Five neutrons in the 0i13/2 shell with J = 0 and J = 12 pairing: bounds on the lowest I = 5/2 level

Five neutrons occupy one j = 13/2 orbit, a finite basis of 14 states, as in the simplest model of ¹⁸⁷Pb on a ¹⁸²Pb core. In MeV,
H = −n₀ − n₁₂,
where n_J counts the pairs of angular momentum J = 0, 2, …, 12. Bound E, the lowest of the five levels with total spin I = 5/2.

Bounds are rounded outwards (lower ones down, upper ones up), and the certificate's collected terms down. Gaps and percentages come from the printed numbers.

⟨H⟩ depends only on the mean n_J ≥ 0, so minimizing it under any conditions that every state obeys bounds E from below. There are 5·4/2 = 10 pairs, so E ≥ 10·(−1) = −10. Written as a sum over pairs, I² fixes X = 6 n₂ + 20 n₄ + 42 n₆ + 72 n₈ + 110 n₁₀ + 156 n₁₂ at I(I + 1) + 5·3·j(j + 1) = 35/4 + 2925/4 = 740. These sum rules still give −10.00, at n₀ = 205/39 and n₁₂ = 185/39.

The square of the rank-k multipole operator (k = 2, …, 13) can't be negative. Recoupled into pairs, it is G_k = 5 + 2 Σ R_k(J) n_J ≥ 0, with R_k(J) = −14{13/2 13/2 J; 13/2 13/2 k} (a 6j symbol). With v particles unpaired (the seniority), the quasi-spin Casimir gives n₀ = (5 − v)(11 − v)/28. The levels divide into 1 with v = 3 and 4 with v = 5, so n₀ ≤ 4/7.

Of these 13 inequalities the minimum violates seven. Each step imposes the violated one that raises the bound most. Only the closest runners-up are named, and bounds come from the unrounded minima.
1. Imposing n₀ ≤ 4/7 gives E ≥ −5.13, at n₀ = 4/7, n₂ ≈ 4.87 and n₁₂ ≈ 4.56. In its place, G₁₃ (which was −5.5) would give −5.99, G₃ (which was −8.9) would give −6.41 and G₅ (which was −9.3) would give −6.59.
2. G₃ = 5 − (48620 n₀ + 31603 n₂ + 2105 n₄ − 19994 n₆ − 16654 n₈ + 10725 n₁₀ + 17303 n₁₂)/24310 is −5.72 there. Imposing G₃ ≥ 0 gives E ≥ −4.67, at n₀ = 4/7, n₂ ≈ 0.3959, n₄ ≈ 4.937 and n₁₂ ≈ 4.095. In its place, G₁₃ (which was −2.5) would give −4.81 and G₅ (which was −1.9) would give −5.00.
3. G₄ = 5 + (7956 n₀ + 3519 n₂ − 2263 n₄ − 3006 n₆ + 1494 n₈ + 2349 n₁₀ − 3861 n₁₂)/3978 is −0.29 there. Imposing G₄ ≥ 0 gives E ≥ −4.65, at n₀ = 4/7, n₂ ≈ 0.627, n₄ ≈ 4.44, n₆ ≈ 0.292 and n₁₂ ≈ 4.07.
Now all 13 hold. For a certificate, subtract the conditions with rounded multipliers, collect terms, and give all 10 pairs the lowest coefficient:
H ≥ H − 1.01 (4/7 − n₀) − 0.17 G₃ − 0.0808 G₄ + 0.00633 (X − 740)
≥ −6.5154 + 0.1884 n₀ + 0.1875 n₂ + 0.1872 n₄ + 0.1870 n₆ + 0.3089 n₈ + 0.7235 n₁₀ + 0.1869 n₁₂
≥ −6.5154 + 10·0.1869 ≥ −4.65.
Leaving out one group at a time, the linear program falls to −5.74 without seniority, to −5.13 without the odd-rank G_k and to −4.67 without the even-rank G_k.

Trial states in this sector bound E from above. The one of seniority 3, with n_J ≈ 0.57, 0.44, 1.31, 1.38, 2.98, 1.75, 1.58, gives E ≤ −2.15. One of greatest G₂, with n_J ≈ 0.04, 1.20, 2.32, 0.87, 2.14, 0.86, 2.57, gives E ≤ −2.61. The best I = 5/2 vector in 98 determinants (70 ms), with n_J ≈ 0.29, 0.66, 2.20, 1.38, 2.21, 0.73, 2.53, gives E ≤ −2.82. The best vector's excess of 1.83 MeV over −4.65 comes from the certificate's terms (multiplier times value in the unrounded state), led by 0.17·3.89 for G₃ (36%), 0.5366·0.731 for n₁₀ (21%), 1.01·0.280 for (4/7 − n₀) (15%), 0.122·2.21 for n₈ (15%) and 0.0808·2.67 for G₄ (12%). The other 1% is rounding and smaller terms.

For O of the form a†a†a† (T1) or a†a†a (T2), the three-body terms of O†O + OO† ≥ 0 cancel, which leaves 34 matrix conditions on the n_J, of size ≤ 7. Step 3 violates 17, above all T2 at rank 19/2. That one implies 33 n₀ − 11 n₂ − 28 n₄ + 50 n₆ + 86 n₈ + 48 n₁₀ − 22 n₁₂ ≥ 0, where step 3 has −187, and this cut alone gives −4.48. With all 34, a minimum (uncertified) has n_J ≈ 0.57, 1.19, 2.24, 1.51, 0.60, 0.54, 3.35.
conditions | E ≥ | gap | time
sum rules | −10.00 | 718% | <1 ms
linear program | −4.65 | 183% | 1 ms
+ T1 | −4.47 | 165% | 20 ms
+ T2 | −3.92 | 110% | 60 ms
Gaps to the upper bound are shares of the 1 MeV spread of the pair energies. So −3.92 ≤ E ≤ −2.82 MeV, with the lower bound from the T2 row, whose own certificate isn't printed.

Nearby spins have these numbers of levels, two lower bounds and upper bound.
I | levels | linear program | + T1, T2 | E ≤
1/2 | 1 | −4.02 | −3.32 | −2.15
3/2 | 3 | −4.62 | −3.90 | −2.37
5/2 | 5 | −4.65 | −3.92 | −2.82
7/2 | 5 | −4.69 | −3.95 | −2.73
9/2 | 7 | −4.75 | −3.99 | −3.42
11/2 | 7 | −4.82 | −4.03 | −3.74
13/2 | 8 | −5.68 | −4.82 | −4.22
15/2 | 8 | −5.00 | −4.14 | −3.64
A further trial vector, of unrestricted spin, puts the ground state at or below −5.28. Run on all 22 possible spins, listed or not, the linear program leaves I = 13/2, 21/2, 23/2, 25/2, 27/2, 29/2, 31/2, 33/2, 35/2, 37/2, 39/2, 41/2 or 45/2 for it, the least bound among the rest being −5.22 at I = 19/2. Adding T1 and T2 proves that I = 45/2, the least bound among the rest being −5.22 at I = 19/2, where only the linear program was run.